Gap of a valence-bond solid of spins 2, 1, 3/2 and 5/2

An infinite chain repeats the sites A, B, C, D, of spins 2, 1, 3/2, 5/2. H = Σhᵢ has P(3) on AB, P(5/2) on BC, P(3) + 2P(4) on CD and P(5/2) + 2P(7/2) + 3P(9/2) on DA, where P(J) projects two neighbours on total spin J. Bound the bulk gap Δ.

All bounds are rounded outwards (lower ones down, upper ones up). The percentage width comes from the printed bounds, as does the percentage after “at least”, which is rounded down.

The ground state Ω has n = 1, 1, 2, 3 spin-½ singlets on AB, BC, CD, DA, which caps J at 2, 3/2, 2, 3/2, and is unique by the AKLT argument. With x = Sᵢ·Sᵢ₊₁:
AB: J = 1, 2, 3 has x = −3, −1, 2, so h = (x + 3)(x + 1)/15
BC: J = 1/2, 3/2, 5/2 has x = −5/2, −1, 3/2, so h = (2x + 5)(x + 1)/20
CD: J = 1, 2, 3, 4 has x = −21/4, −13/4, −1/4, 15/4, so h = −(4x + 21)(4x + 13)(44x − 325)/80640
DA: J = 1/2, 3/2, 5/2, 7/2, 9/2 has x = −7, −11/2, −3, 1/2, 5, so h = (x + 7)(2x + 11)(8x² − 70x + 285)/11340

Upper bounds. The single mode ΣuᵢSᵢᶻΩ is orthogonal to Ω. Sᵢᶻ raises a bond's total spin J by at most 1, so the bond costs K|uᵢ − uᵢ₊₁|², with K the product of the top J's probability, the mean squared matrix element and the first penalty. Correlations are ⟨SᵢᶻSⱼᶻ⟩ = (Sᵢ+1)(Sⱼ+1)/3 times −n/(n+2) for each bond between.
bond | J: probability | squared element | K | −n/(n+2)
AB | 1: 1/2, 2: 1/2 | 2 → 3: 14/45 | 7/45 | −1/3
BC | 1/2: 4/9, 3/2: 5/9 | 3/2 → 5/2: 3/10 | 1/6 | −1/3
CD | 1: 9/16, 2: 7/16 | 2 → 3: 32/45 | 14/45 | −1/2
DA | 1/2: 8/15, 3/2: 7/15 | 3/2 → 5/2: 6/5 | 14/25 | −3/5
For uᵢ = (−1)ⁱ a cell has energy 358/75 and squared norm 1993/87, so Δ ≤ 0.209. Optimizing a plane wave that alters Ω's matrix-product tensors on 1, 2, 3 sites (19, 66, 254 parameters, 0.3 s) gives Δ ≤ 0.206, 0.1778, 0.1764 at a phase per cell of 0. On 2 sites, waves with Sᶻ = 0, 1, 2 give 0.1778, 0.1778, 0.506.

On three sites the penalized spins of the two bonds overlap by 6j symbols. The lowest sectors of h₁ + h₂ with several states in which both bonds can be penalized:
sites | total spin | bond spins | overlaps | least nonzero level
ABC | 3/2 | 3 × 5/2 | [[√2/10]] | 50E² − 100E + 49 = 0, E = (10 − √2)/10
ABC | 5/2 | 3 × 5/2 | [[√3/5]] | 25E² − 50E + 22 = 0, E = (5 − √3)/5
ABC | 7/2 | 3 × 5/2 | [[√10/5]] | 5E² − 10E + 3 = 0, E = (5 − √10)/5
BCD | 2 | 5/2 × 3 | [[√3/5]] | 25E² − 50E + 22 = 0, E = (5 − √3)/5
BCD | 3 | 5/2 × 3,4 | [[3√5/10,√7/14]] | 140E³ − 560E² + 627E − 144 = 0, E = 0.3077
BCD | 4 | 5/2 × 3,4 | [[√3/2,1/2]] | 3/2
CDA | 1 | 3 × 5/2 | [[√3/5]] | 25E² − 50E + 22 = 0, E = (5 − √3)/5
CDA | 2 | 3,4 × 5/2,7/2 | [[13√14/70,3√42/70], [3√30/70,√10/70]] | 12250E⁴ − 73500E³ + 149995E² − 113420E + 18816 = 0, E = 0.2265
CDA | 3 | 3,4 × 5/2,7/2,9/2 | [[11√42/140,13√105/210,√210/84], [3√30/28,5√3/42,√6/84]] | 0.9764
DAB | 3/2 | 5/2 × 3 | [[√3/5]] | 25E² − 50E + 22 = 0, E = (5 − √3)/5
DAB | 5/2 | 5/2,7/2 × 3 | [[9√7/35], [√70/35]] | 175E³ − 700E² + 774E − 168 = 0, E = 0.2855
DAB | 7/2 | 5/2,7/2,9/2 × 3 | [[3√14/14], [8√21/63], [√6/18]] | 189E³ − 1323E² + 2953E − 2062 = 0, E = 1.406
Over all sectors, listed or not, the nonzero levels are at least 0.3675 on ABC; 0.3077 on BCD; 0.2264 on CDA; 0.2855 on DAB. As H² ≥ Σ(hᵢ + hᵢ₊₁)² − Σhᵢ², and h² is at most its largest weight times h, H² ≥ γH holds with γ, set by DA, equal to 0.2264 + 0.2855 − 3, which is not positive.

Lower bounds. Let εₘ be the least nonzero level of m consecutive terms with open ends. Terms more than 1 apart commute, so their products are ≥ 0, and ‖h‖ ≤ 3. Squaring the block and adding its translates, as Knabe did, then gives Δ ≥ (mεₘ − 3)/(m − 1), which no length below makes positive. More flexibly, a semidefinite program makes Σᵢⱼhᵢhⱼ/(m − |i − j|) − γΣhᵢ/m + Y⊗1 − 1⊗Y ≥ 0 on the block, where Y acts on the excited states of m − 1 terms, within each total spin. Over all translates Y cancels and only distant products are missing, so H² ≥ γH and Δ ≥ γ.
m | largest matrix | εₘ ≥ | its total spin and sites | unknowns in Y | γ | seconds
2 | 4 | 0.2264 | 2, CDA | 7 | fails (≈ −0.44) | 0.06
3 | 11 | 0.2136 | 2, CDAB | 79 | 0.0931 | 0.3
4 | 48 | 0.1984 | 2, BCDAB | 911 | 0.1706 | 1
5 | 206 | 0.1987 | 0, ABCDAB | – | not run | 0.4

What mattered at m = 4. Each version of that inequality is limited by a worst block state (uncertified), whose products at distance 0, 1, … add up to about the best γ, in units of its energy. With Y = 0 it has 30, 48, 17, 5% of its energy on successive terms, whereas Y forces equal shares, on average over where the block starts.
version | % of its energy in the leading parts of h | products by distance | γ
Y = 0 | DA(5/2): 47, CD(3): 30, AB(3): 16, BC(5/2): 5, the rest: 2 | 1.025, −1.159, 0.122, 0.002 | none
no products beyond distance 1 | DA(5/2): 31, CD(3): 29, AB(3): 20, BC(5/2): 17, the rest: 3 | 1.029, −1.102 | none
full | DA(5/2): 34, CD(3): 32, AB(3): 18, BC(5/2): 15, the rest: 1 | 1.014, −0.964, 0.118, 0.002 | 0.1706

So 0.1706 ≤ Δ ≤ 0.1764, a width of 3.3% of the upper bound. The bound from the best explicit u above is too high by at least 18%.